The muonic ion pμμ with rounded masses: bounding the mean inverse distance between particles 1 and 2 from both sides by a moment bootstrap

Particles 1, 2 and 3 move with masses 1, 1 and 9 and charges −1, −1 and 1, and their centre of mass is at rest. The distances of 1 and 2 from 3 are a and b, and from each other u. Throughout, ∇² stands for Σ∇ᵢ²/mᵢ and ∇f·∇g for Σ∇ᵢf·∇ᵢg/mᵢ, summed over the moving particles. E is the ground-state energy. In units with ħ = 1, in which the Coulomb energy of unit charges at unit distance is 1,
  H = −∇²/2 + V, with V = −1/a − 1/b + 1/u.
Take it as known from a trial state that E ≤ −0.47252. The trial state's other means are not bounds, however. The task is to bound the mean inverse distance between particles 1 and 2 in the exact state, without a basis set.

The configurations are |a − b| ≤ u ≤ a + b. The cosines of the triangle's angles at 1, 2 and 3 are c₁ = (a² + u² − b²)/(2au), c₂ = (b² + u² − a²)/(2bu) and c = (a² + b² − u²)/(2ab). The lowest state is unique and has no nodes, so it is a function of a, b and u that is symmetric in a and b. With Δ = ∇²,
  |∇a|² = 10/9, |∇b|² = 10/9, |∇u|² = 2, ∇a·∇b = c/9, ∇a·∇u = c₁, ∇b·∇u = c₂, Δa = 20/(9a), Δb = 20/(9b), Δu = 4/u.
The quantity to bound is the mean of O = 1/u. In the trial state, which comes from a large variational calculation, this mean is about 0.27 (computed).

Let ψ be the lowest state, ⟨X⟩ the mean of X with weight |ψ|², and g = ∇ ln ψ. For any function f, ⟨f(H − E)⟩ = 0, which after integrating by parts reads
  ⟨f|g|²/2 + f(V − E) − Δf/4⟩ = 0.
For any vector field Y, integrating by parts gives
  ⟨Y·g + div Y/2⟩ = 0,
where div(h∇v) = ∇h·∇v + hΔv. Here Y and ∇f must stay bounded near the charges, have no jumps, and grow at most like a power, so that no boundary term is left. The bootstrap keeps a few of these identities, forgets that they come from a wave function, and allows any probability distribution of the configuration and of g that satisfies them. The bound is the most extreme mean of any allowed distribution. An identity that this distribution already satisfies can't improve it alone. One that it violates may not either, if other distributions tie with it. To prove a bound, add the identities with multipliers, so that f and Y become sums, and κ multiplies the virial theorem, ⟨|g|²/2 − V′/2⟩ = 0, where V′ is the derivative of V with respect to a dilation, which multiplies each term by its degree in length. Completing the square in g gives
  ⟨f(V − E) − κV′/2 − Δf/4 + div Y/2 − |Y|²/(2(f + κ))⟩ ≤ 0, provided that f ≥ 0 and f + κ ≥ 0.
As f ≥ 0, this stays true with E raised to −0.47252. Call the function in these brackets U. Then if O + U ≥ C everywhere, ⟨O⟩ ≥ C, and if O − U ≤ C everywhere, ⟨O⟩ ≤ C. “Proved” means that this was verified rigorously for all configurations by Bernstein subdivision. Proved bounds are rounded outwards. Limits are for ε → 0⁺, and a vanishing probability can still add to a mean that is large there. The distributions are rounded, so they meet even the kept identities only to within about 3% of their terms.

Each round scans a list of 25 simple identities for single additions, taking each f with its matching Y. It also looks for groups, by adding all the identities up to some degree and, if they gain, dropping the least useful in turn. It sets aside additions that gain too little, are numerically doubtful, or would bring more than 8 new identities or 18 in all. Of the rest it keeps the one with the largest estimate of ln(old gap/new gap)/(n + 1), even if another has a better bound. Here n is the number of identities added, and the gap is to the trial state's mean of O. Any other additions shown are picked afterwards, and only if their bounds are worse and don't nearly tie. The tests on the distributions also come afterwards, and play no part in the choice.

First the lower bound. Start with (1) and (2):
  (1) f = 1: ⟨|g|²⟩/2 − ⟨1/a⟩ − ⟨1/b⟩ + ⟨1/u⟩ − E = 0.
  (2) Y = ∇a + ∇b: ⟨∇a·g⟩ + ⟨∇b·g⟩ + 10⟨1/a⟩/9 + 10⟨1/b⟩/9 = 0.
These alone give nothing beyond the range of O itself (computed).

Round 1. Some of the candidate identities:
  (3) Y = ∇u: ⟨∇u·g⟩ + 2⟨1/u⟩ = 0.
  (4) f = a² + b²: ⟨(a² + b²)|g|²⟩/2 − 10/3 − ⟨a²/b⟩ + ⟨a²/u⟩ − ⟨a⟩ − ⟨b²/a⟩ + ⟨b²/u⟩ − ⟨b⟩ − E⟨a² + b²⟩ = 0.
  (5) Y = a²∇b + b²∇a: ⟨b²∇a·g⟩ + ⟨a²∇b·g⟩ + 10⟨a²/b⟩/9 + 10⟨b²/a⟩/9 + ⟨ac⟩/9 + ⟨bc⟩/9 = 0.
  (6) The virial theorem, from ⟨[H, G]⟩ = 0 for the generator G of dilations: ⟨|g|²⟩/2 − ⟨1/a⟩/2 − ⟨1/b⟩/2 + ⟨1/u⟩/2 = 0.
  (7) Y = a²∇a + b²∇b: ⟨a²∇a·g⟩ + ⟨b²∇b·g⟩ + 20⟨a⟩/9 + 20⟨b⟩/9 = 0.
  (8) f = a + b: ⟨(a + b)|g|²⟩/2 − 5⟨1/a⟩/9 − 5⟨1/b⟩/9 − 2 − ⟨a/b⟩ + ⟨a/u⟩ − ⟨b/a⟩ + ⟨b/u⟩ − E⟨a + b⟩ = 0.
  (9) Y = a∇b + b∇a: ⟨b∇a·g⟩ + ⟨a∇b·g⟩ + 10⟨a/b⟩/9 + 10⟨b/a⟩/9 + ⟨c⟩/9 = 0.
  (10) Y = a∇a + b∇b: ⟨a∇a·g⟩ + ⟨b∇b·g⟩ + 10/3 = 0.
Adding identities to those kept so far would give (computed):
  (3): no gain (meaning under about 1% of what is left to gain)
  (6): no gain
  (4), (5) and (7): ⟨O⟩ ≥ 0.098
  (8), (9) and (10): ⟨O⟩ ≥ 0.045
Keep (4), (5) and (7). Leaving one of them out would give, for example (computed):
  (4) and (5) alone: ⟨O⟩ ≥ 0.084
With f = 0.1 + 0.01555a² + 0.01555b² and Y = (0.1 + 0.002a² + 0.014b²)∇a + (0.1 + 0.014a² + 0.002b²)∇b, ⟨O⟩ ≥ 0.094 is proved.
The allowed distribution with the smallest ⟨O⟩ is about this one (computed), which no wave function has:
  probability 0.91 at a = 8.51, b = 1.54, u = 10.05 (in line on opposite sides of 3), with g = −0.22∇a − 0.886∇b
  probability 0.09 at a = 13.3, b = 0.3, u = 13 (in line on the same side of 3), with g = −0.16∇a − 0.903∇b
  probability 26ε⁴ at a = 1/ε² + 1/ε, b = 1/ε, u = 1/ε² (both far away, in line on the same side of 3), with g = −0.13∇a − 0.9∇b

Round 2. Some of the candidate identities, tested on this distribution with E = −0.47252:
  (3) as above.
    Here the left side is −0.940 + 0.195 ≈ −0.745.
  (11) f = u: ⟨u|g|²⟩/2 − ⟨1/u⟩ + 1 − ⟨u/a⟩ − ⟨u/b⟩ − E⟨u⟩ = 0.
    Here the left side is 4.60 − 0.10 + 1.00 − 1.16 − 9.84 + 4.87 ≈ −0.63.
  (12) Y = u∇a + u∇b: ⟨u∇a·g⟩ + ⟨u∇b·g⟩ + ⟨c₁ + c₂⟩/2 + 10⟨u/a⟩/9 + 10⟨u/b⟩/9 = 0.
    Here the left side is −1.7 − 10.0 + 0.9 + 1.3 + 10.9 ≈ 1.4.
  (8) as above.
    Here the left side is 4.63 − 0.06 − 0.49 − 2.00 − 9.02 + 0.86 − 0.17 + 0.14 + 4.90 ≈ −1.21.
  (13) Y = a∇u + b∇u: ⟨(a + b)∇u·g⟩ + ⟨c₁ + c₂⟩/2 + 2⟨a/u⟩ + 2⟨b/u⟩ = 0.
    Here the left side is −9.21 + 0.91 + 1.73 + 0.28 ≈ −6.29.
  (10) as above.
    Here the left side is −1.46 − 1.37 + 3.33 ≈ 0.50.
  (6) as above.
    Here the left side is 0.445 − 0.057 − 0.445 + 0.049 ≈ −0.008.
Adding identities to those kept so far would give (computed):
  (3), (8), (11), (12) and (13): ⟨O⟩ ≥ 0.174
  (10): ⟨O⟩ ≥ 0.101
  (6): no gain
Keep (3), (8), (11), (12) and (13). Leaving one of them out would give, for example (computed):
  (3), (8), (11) and (12) alone: ⟨O⟩ ≥ 0.152
  (3), (11), (12) and (13) alone: ⟨O⟩ ≥ 0.125
With f = 0.11 − 0.12a − 0.12b + 0.19u + 0.0665a² + 0.0665b² and Y = (0.06 + 0.06u + 0.008a² + 0.06b²)∇a + (0.06 + 0.06u + 0.06a² + 0.008b²)∇b + (−0.26 + 0.03a + 0.03b)∇u, ⟨O⟩ ≥ 0.163 is proved.
The allowed distribution with the smallest ⟨O⟩ is about this one (computed), which no wave function has:
  probability 0.88 at a = 6.23, b = 1.67, u = 6.48 (91° apart as seen from 3), with g = −0.293∇a − 0.886∇b + 0.0073∇u
  probability 0.12 at a = 3.99, b = 0.79, u = 3.2 (in line on the same side of 3), with g = −0.335∇a − 0.974∇b + 0.094∇u
  probability 12ε⁴ at a = 1/ε² + 1/ε, b = 1/ε, u = 1/ε² (both far away, in line on the same side of 3), with g = −0.12∇a − 0.902∇b
  probability 8.2ε³ at a = 1/ε + ε, b = ε, u = 1/ε (particle 2 at 3, particle 1 far away, in line on the same side of 3), with g = −0.12∇a − 0.902∇b
  probability 0.18ε at a = 8 + ε, b = ε, u = 8 (particle 2 at 3, in line on the same side of 3), with g = −0.21∇a − 0.889∇b + 0.0041∇u
  probability 0.16ε at a = 2 + ε, b = ε, u = 2 (particle 2 at 3, in line on the same side of 3), with g = −0.411∇a − 0.814∇b + 0.388∇u

Round 3. Some of the candidate identities, tested on this distribution with E = −0.47252:
  (14) Y = au∇u + bu∇u: ⟨(au + bu)∇u·g⟩ + 3⟨a⟩ + 3⟨b⟩ + ⟨u(c₁ + c₂)⟩/2 = 0.
    Here the left side is −12.2 + 17.9 + 4.7 + 3.5 ≈ 13.9.
  (10) as above.
    Here the left side is −1.92 − 1.56 + 3.33 ≈ −0.15.
  (15) Y = a²∇u + b²∇u: ⟨(a² + b²)∇u·g⟩ + 2⟨a²/u⟩ + 2⟨b²/u⟩ + ⟨ac₁⟩ + ⟨bc₂⟩ = 0.
    Here the left side is −7.7 + 11.7 + 0.8 + 5.8 + 0.3 ≈ 10.9.
  (9) as above.
    Here the left side is −0.50 − 5.96 + 6.28 + 0.29 + 0.01 ≈ 0.12.
Adding identities to those kept so far would give (computed):
  (14): ⟨O⟩ ≥ 0.192
  (10): ⟨O⟩ ≥ 0.178
  (15): ⟨O⟩ ≥ 0.188
  (9): ⟨O⟩ ≥ 0.183
Keep (14). With f = 0.109 − 0.14a − 0.14b + 0.218u + 0.094881a² + 0.094881b² and Y = (0.03 + 0.07u + 0.017a² + 0.0854b²)∇a + (0.03 + 0.07u + 0.0854a² + 0.017b²)∇b + (−0.2 + 0.01a + 0.01b + 0.0018au + 0.0018bu)∇u, ⟨O⟩ ≥ 0.189 is proved.
One more round was tried, but did not end in a better proved bound.

Now the upper bound. Start with (1) and (2).
With f = 1 and Y = 0.9∇a + 0.9∇b, ⟨O⟩ ≤ 0.52 is proved.
The allowed distribution with the largest ⟨O⟩ is about this one (computed), which no wave function has:
  probability 1 at a = 4, b = 2, u = 2 (in line on the same side of 3), with g = −0.9∇a − 0.9∇b
  probability 1.2ε at a = 2 + ε, b = ε, u = 2 (particle 2 at 3, in line on the same side of 3), with g = −0.9∇a − 0.9∇b
  probability 0.017ε at a = 2 + ε, b = 2, u = ε (particles 1 and 2 together), with g = −0.9∇a − 0.9∇b

Round 1. Some of the candidate identities, tested on this distribution with E = −0.47252:
  (11) as above.
    Here the left side is 1.98 − 0.52 + 1.00 − 0.50 − 3.40 + 0.95 ≈ −0.49.
  (12) as above.
    Here the left side is −2.20 − 2.20 + 0 + 0.56 + 3.78 ≈ −0.06.
  (8) as above.
    Here the left side is 5.94 − 0.14 − 0.94 − 2.00 − 4.40 + 2.03 − 0.50 + 1.03 + 2.84 ≈ 3.86.
  (9) as above.
    Here the left side is −2.20 − 4.40 + 4.89 + 0.56 + 0.11 ≈ −1.04.
  (10) as above.
    Here the left side is −4.40 − 2.20 + 3.33 ≈ −3.27.
  (6) as above.
    Here the left side is 0.990 − 0.125 − 0.850 + 0.259 ≈ 0.274.
  (3) as above.
    Here the left side is 0 + 1.03 ≈ 1.03.
Adding identities to those kept so far would give (computed):
  (11) and (12): no gain
  (8), (9) and (10): ⟨O⟩ ≤ 0.504
  (6): ⟨O⟩ ≤ 0.423
  (3): ⟨O⟩ ≤ 0.476
  (3) and (6): ⟨O⟩ ≤ 0.384
Keep (3) and (6). With f = 0.42, Y = 0.74∇a + 0.74∇b + 0.09∇u and κ = 0.8, ⟨O⟩ ≤ 0.387 is proved.
One more round was tried, but did not end in a better proved bound.

Together, 0.189 ≤ ⟨O⟩ ≤ 0.387.